Cutting an acyclic C₁₄H₁₆ hydrocarbon into fragments: lower bounds in the Hubbard model

The molecule is C₁₄H₁₆, with the SMILES C=CC=CC(=CC(=C)C=C)C(=C)C=C. Its 14 carbons, numbered in that order, have one π orbital each, and the 13 bonds are 1–2–…–8, 9–10, 11–12, 13–14, 5–11, 7–9 and 11–13. The Hamiltonian is H = −t Σ hᵢⱼ + U Σ nᵢ↑nᵢ↓, where hᵢⱼ = Σσ (c†ᵢσ cⱼσ + h.c.) hops along a bond. Here t = 1 and U = 3, so energies are in units of t.

We bound E₀, the lowest energy of this finite lattice model with 14 π electrons, using interacting pieces of at most six atoms.

Bounds are rounded outwards (lower ones down, upper ones up, after a tiny safety margin that can shift even round values), unless marked “about”. Gaps and percentages come from the printed numbers.

From above, the best determinant found, which breaks spin symmetry with |n↑ − n↓| up to 0.81, gives −7.625 and a matrix-product state of bond dimension 200 gives E₀ ≤ −9.102, with a hopping energy of −14.3. For a lower bound, put xᵢ = nᵢ − 1 and qᵢ = xᵢ²/2. Since Σxᵢ = 0, the on-site terms equal 3Σqᵢ. If H is cut into pieces, E₀ is at least the sum of their lowest eigenvalues, each taken over all electron numbers N and spins S (Anderson's bound).

Start with the bonds. Each term is shared equally among those of the 13 pieces that contain it. Like pieces share a row.

piece | how many | N, S | energy ≥
−h₁₂ + 3q₁ + (3/2)q₂ | 3 | 2, 0 | −1.16970
−h₂₃ + (3/2)(q₂ + q₃) | 2 | 2, 0 | −1.38601
−h₄₅ + (3/2)q₄ + q₅ | 5 | 2, 0 | −1.47039
−h₅,₁₁ + q₅ + q₁₁ | 1 | 2, 0 | −1.56156
−h₇₈ + q₇ + 3q₈ | 2 | 2, 0 | −1.23607

So E₀ ≥ −3×1.16970 − 2×1.38601 − 5×1.47039 − 1.56156 − 2×1.23607 = −17.66677. The pieces' ground states disagree: ⟨q₁₁⟩ is 0.138 in {11, 12} but 0.189 in {5, 11} (the trial state has 0.148). Moving a little of a term to the piece where it contributes the higher energy raises the sum.

The next table tunes the shares, then adds a free-electron piece that spans the whole graph (its minimum is −Σ|one-electron levels|), and then lets overlapping pieces trade terms Sᵢ·Sⱼ, xᵢxⱼ and longer hops that cancel in the sum. A piece that lies inside a larger one is dropped.

pieces | how many | atoms in each | equal | tuned | free piece | trades | gap/hopping energy | seconds
bonds | 13 | 2 | −17.667 | −17.541 | −13.488 | −13.488 | 31% | 1.3
stars (an atom and its neighbours) | 9 | 3–4 | −11.144 | −9.908 | −9.908 | −9.870 | 5.4% | 3.1
connected triples | 15 | 3 | −12.189 | −10.955 | −10.763 | −10.710 | 11% | 5.6
connected sets of four | 19 | 4 | −12.085 | −9.830 | −9.830 | −9.625 | 3.7% | 17
bonds with all their neighbours | 8 | 4–6 | −10.959 | −9.613 | −9.613 | −9.444 | 2.4% | 17

For the bonds with all their neighbours, the three steps remove 72%, 0% and 9% of the equal shares' gap. Without the free piece, the tuned bonds do worse than simply dropping U, which gives about −16.81.

Here is a whole certificate on the bonds with all their neighbours, with the shares from the column “tuned” rounded. A piece's slack is its mean in the trial state less its bound.

piece | copies | N, S | energy ≥ | slack
−h₁₂ − 0.96h₂₃ − 0.34h₃₄ + 3q₁ + 2.95q₂ + 2.44q₃ − 0.48q₄ | 1 | 4, 0 | −1.811 | 0.064
−0.04h₂₃ − 0.08h₃₄ − 0.02h₄₅ + 0.05q₂ + 0.22q₃ + 0.21q₄ − 0.02q₅ | 1 | 3, 1/2 or 5, 1/2 | −0.113 | 0.017
−0.58h₃₄ − 0.96h₄₅ − 0.68h₅₆ − 0.42h₅,₁₁ + 0.34q₃ + 3.27q₄ + 2.98q₅ + 0.84q₆ − 0.09q₁₁ | 1 | 4, 0 or 6, 0 | −1.923 | 0.247
0.01(q₅ + q₆) | 1 | 2, 0 or 2, 1 | −0.001 | 0.004
−0.02h₄₅ − 0.03(h₅₆ + h₁₁,₁₃) − 0.06h₅,₁₁ − 0.07h₁₁,₁₂ + 0.14q₅ + 0.01q₆ + 0.2q₁₁ + 0.21q₁₂ | 1 | 6, 0 | −0.150 | 0.010
−0.29h₅₆ − 0.75h₆₇ − 0.64h₇₈ − 0.26h₇₉ + 0.02q₅ + 2.25q₆ + 1.74q₇ + 1.91q₈ − 0.05q₉ | 1 | 5, 1/2 | −1.388 | 0.125
−0.52h₅,₁₁ − 0.93h₁₁,₁₂ − 0.97h₁₁,₁₃ − h₁₃,₁₄ − 0.13q₅ + 2.89q₁₁ + 2.79q₁₂ + 3(q₁₃ + q₁₄) | 1 | 5, 1/2 | −2.488 | 0.032
−0.25h₆₇ − 0.36h₇₈ − 0.74h₇₉ − h₉,₁₀ − 0.11q₆ + 1.26q₇ + 1.09q₈ + 3.05q₉ + 3q₁₀ | 1 | 4, 0 or 6, 0 | −1.752 | 0.026

So E₀ ≥ −1.811 − 0.113 − 1.923 − 0.001 − 0.150 − 1.388 − 2.488 − 1.752 = −9.626. The slacks add up to 0.525, which is this certificate's gap up to rounding, and 47% of that lies in the piece on {3, 4, 5, 6, 11}. The best entry in the table of all the cuts gives −9.444 ≤ E₀ ≤ −9.102.